Critical couplings of the well e^(−r) + 4e^(−3r/2), from Birman–Schwinger traces

In the continuum in three dimensions, H = −∇² − g v(r) (ħ = 1, mass ½), with v(r) = e^(−r) + 4e^(−3r/2). Bound states with ℓ = 0 appear at couplings g₁ < g₂ < …. Bound the first two from the sums Tₙ = Σⱼ gⱼ⁻ⁿ, then repeat for v multiplied by e^(−r) and for v multiplied by r.

Bounds are rounded outwards (lower ones down, upper ones up). Percentages come from the printed numbers.

At zero energy the reduced radial function obeys f″ = −g v f. Starting from f(∞) = 1, it is regular when the Jost function D(g) = f(0) vanishes. In f = Σ(−g)ⁿfₙ, with f₀ = 1, each fₙ₊₁ is v fₙ integrated twice from infinity. With D = Σ(−g)ⁿdₙ:

v f₀ = e^(−r) + 4e^(−3r/2)
f₁ = e^(−r) + 16e^(−3r/2)/9
d₁ = 1 + 16/9 = 25/9 ≈ 2.777778
v f₁ = e^(−2r) + 52e^(−5r/2)/9 + 64e^(−3r)/9
f₂ = e^(−2r)/4 + 208e^(−5r/2)/225 + 64e^(−3r)/81
d₂ = 1/4 + 208/225 + 64/81 = 15913/8100 ≈ 1.964568
v f₂ = e^(−3r)/4 + 433e^(−7r/2)/225 + 9088e^(−4r)/2025 + 256e^(−9r/2)/81
f₃ = e^(−3r)/36 + 1732e^(−7r/2)/11025 + 568e^(−4r)/2025 + 1024e^(−9r/2)/6561
d₃ = 1/36 + 1732/11025 + 568/2025 + 1024/6561 = 3995741/6429780 ≈ 0.6214429
v f₃ = e^(−4r)/36 + 2957e^(−9r/2)/11025 + 90184e^(−5r)/99225 + 209632e^(−11r/2)/164025 + 4096e^(−6r)/6561
f₄ = e^(−4r)/576 + 11828e^(−9r/2)/893025 + 90184e^(−5r)/2480625 + 838528e^(−11r/2)/19847025 + 1024e^(−6r)/59049
d₄ = 1/576 + 11828/893025 + 90184/2480625 + 838528/19847025 + 1024/59049 ≈ 0.1109274
d₅ ≈ 0.01269633, d₆ ≈ 0.001010402

Decimals are shown rounded, and later steps use unrounded values. D is the determinant Π(1 − g/gⱼ) of a positive kernel, so T₁ = d₁, T₂ = d₁T₁ − 2d₂, and so on by Newton's identities:

T₂ = 625/81 − 15913/4050 = 15337/4050 ≈ 3.786914
T₃ = 15337/1458 − 15913/2916 + 3995741/2143260 = 3711269/535815 ≈ 6.926400
T₄ ≈ 19.24000 − 7.439649 + 1.726230 − 0.4437097 ≈ 13.08287
T₅ ≈ 24.84263, T₆ ≈ 47.21860

Positivity means Tₙ^(−1/n) < g₁ < Tₙ₋₁/Tₙ. By Bonferroni's inequalities, the first zero of D cut off at order n is a lower bound for odd n and an upper one for even n. A validated node count gives 0.525999232 < g₁ < 0.525999233, and brackets give each printed bound's relative error, from the middle of that interval.

n | Tₙ^(−1/n) | Tₙ₋₁/Tₙ | zero at order n
1 | 0.360 (32%) | none | 0.360 (32%)
2 | 0.513 (2.5%) | 0.734 (40%) | none
3 | 0.5246 (0.27%) | 0.547 (4.0%) | 0.5195 (1.2%)
4 | 0.52580 (0.038%) | 0.5295 (0.67%) | 0.52643 (0.082%)
5 | 0.525969 (0.0057%) | 0.52663 (0.12%) | 0.525981 (0.0035%)
6 | 0.5259944 (0.00092%) | 0.52612 (0.023%) | 0.52599979 (0.00011%)

Four traces also define a 2×2 Ritz problem, (T₁ − gT₂)(T₃ − gT₄) = (T₂ − gT₃)², or g² − 6.445918g + 3.123175 = 0. Its roots G₁ ≈ 0.52772 and G₂ ≈ 5.9182 give g₁ ≤ 0.5278, 1.9 times closer than T₃/T₄, and g₂ ≤ 5.92. Taking G₂⁻⁴ ≈ 0.000815 out of T₄ raises that trace's bound from 0.5258044 to g₁ ≥ 0.5258126, which removes 4.2% of its error. Taking G₁⁻² ≈ 3.5908 out of T₂ gives g₂ ≥ 2.25, which is 17% below the node count's g₂ ≈ 2.7012.

For v multiplied by e^(−r):
v f₀ = e^(−2r) + 4e^(−5r/2)
f₁ = e^(−2r)/4 + 16e^(−5r/2)/25
d₁ = 1/4 + 16/25 = 89/100 = 0.89
v f₁ = e^(−4r)/4 + 41e^(−9r/2)/25 + 64e^(−5r)/25
f₂ = e^(−4r)/64 + 164e^(−9r/2)/2025 + 64e^(−5r)/625
d₂ = 1/64 + 164/2025 + 64/625 = 644801/3240000 ≈ 0.1990127
v f₂ = e^(−6r)/64 + 4649e^(−13r/2)/32400 + 21584e^(−7r)/50625 + 256e^(−15r/2)/625
f₃ = e^(−6r)/2304 + 4649e^(−13r/2)/1368900 + 21584e^(−7r)/2480625 + 1024e^(−15r/2)/140625
d₃ = 1/2304 + 4649/1368900 + 21584/2480625 + 1024/140625 ≈ 0.01981300
d₄ ≈ 0.001110545
T₂ = 7921/10000 − 644801/1620000 = 638401/1620000 ≈ 0.3940747
T₃ = 56817689/162000000 − 57387289/324000000 + 53159140201/894348000000 ≈ 0.2330442
T₄ ≈ 0.20740934 − 0.07842585 + 0.01763357 − 0.00444218 ≈ 0.1421749
Then g² − 20.19816g + 30.33580 = 0, so 1.62854 ≤ g₁ ≤ 1.6342 and, from T₂, 7.14 ≤ g₂ ≤ 18.6.

For v multiplied by r:
v f₀ = r e^(−r) + 4r e^(−3r/2)
f₁ = (2 + r)e^(−r) + (64/27 + 16r/9)e^(−3r/2)
d₁ = 2 + 64/27 = 118/27 ≈ 4.370370
v f₁ = (2r + r²)e^(−2r) + (280r/27 + 52r²/9)e^(−5r/2) + (256r/27 + 64r²/9)e^(−3r)
f₂ = (7/8 + r + r²/4)e^(−2r) + (37376/16875 + 10592r/3375 + 208r²/225)e^(−5r/2) + (896/729 + 512r/243 + 64r²/81)e^(−3r)
d₂ = 7/8 + 37376/16875 + 896/729 = 15742591/3645000 ≈ 4.318955
d₃ ≈ 1.839902, d₄ ≈ 0.4344365
T₂ = 13924/729 − 15742591/1822500 = 2118601/202500 ≈ 10.46223
T₃ ≈ 45.72381 − 18.87543 + 5.51970 ≈ 32.36808
T₄ ≈ 141.4605 − 45.18589 + 8.041051 − 1.737746 ≈ 102.5779
Then g² − 4.300297g + 1.254950 = 0, so 0.314224 ≤ g₁ ≤ 0.31489 and, from T₂, 1.62 ≤ g₂ ≤ 3.99.

In these two cases node counts give g₁ ≈ 1.62908 and 0.314281, and g₂ ≈ 8.5247 and 1.9097, so g₂/g₁ goes from 5.14 to 5.23 and 6.08. Bargmann's 1/T₁ now falls short of g₁ by 31% and 27%, and T₂^(−1/2) by 2.2% and 1.6%.